The Neumann gap of a pentomino

· A B C
D E · ·

With ∂ψ/∂n = 0 on the boundary of these 5 unit squares, the continuum −∇² has λ₁ = 0. Bound λ₂. Where is its eigenfunction steepest?

Bounds are rounded outwards (lower ones down, upper ones up). Widths come from the printed bounds.

Let m be the mean of ψ on a square. Over adjacent pairs, Σ(m − m′)² ≤ ∫|∇ψ|², and the variance within the squares is at most ∫|∇ψ|²/π². Adding the variances between and within them gives 1/λ₂ ≤ 1/a + 1/π², where a is the gap of the squares' graph Laplacian.

The graph is a tree. Join every pair of squares by its path. By Cauchy–Schwarz, 5/a is at most the largest total length of the paths through one link.

link | smaller side | sizes | each side's summed distances to it | total length
AB | BC | 2, 3 | 1, 3 | 2×3 + 3×1 + 2×3 = 15
AE | DE | 2, 3 | 1, 3 | 2×3 + 3×1 + 2×3 = 15
BC | C | 1, 4 | 0, 6 | 4 + 6 = 10
DE | D | 1, 4 | 0, 6 | 4 + 6 = 10

So a ≥ 1/3 and λ₂ ≥ 0.322. The Laplacian has the diagonal (2, 2, 1, 1, 2). With 0.381 taken off it, the pivots are 1.62, 1.00, −0.380, 0.619, 0.0070. Only C's is negative, so a > 0.381 and λ₂ ≥ 0.366. From above, try a bilinear ψ with these corner values:

  ·  −4   3  17  24
−19 −12  −2  17  24
−18 −15 −12   ·   ·

Summed from A to E, ∫|∇ψ|² = (696 + 1696 + 294 + 172 + 556)/6 = 569, ∫ψ² = (852 + 3598 + 15276 + 9298 + 4048)/36 = 2756/3 and ∫ψ = −3/4. Without its mean, ψ gives λ₂ ≤ 0.620. On triangles of diameter h, Crouzeix–Raviart elements with Liu's correction, and conforming linear ones, give these lower and upper bounds:

h | edges | lower | upper | width/upper | time
1 | 36 | 0.457 | 0.617 | 26% | 8 ms
1/2 | 132 | 0.495 | 0.556 | 11% | 10 ms
1/4 | 504 | 0.511 | 0.535 | 4.5% | 20 ms
1/8 | 1968 | 0.5177 | 0.5266 | 1.7% | 90 ms (also bounding λ₃ to λ₆)

As the last mesh also gives λ₃ ≥ 1.78, the level is simple. An accurate trial state spends these percentages of its kinetic energy in each square, uncertified:

 · 26 40  8
 7 19  ·  ·

A, B and E take 85% of it, on 60% of the area.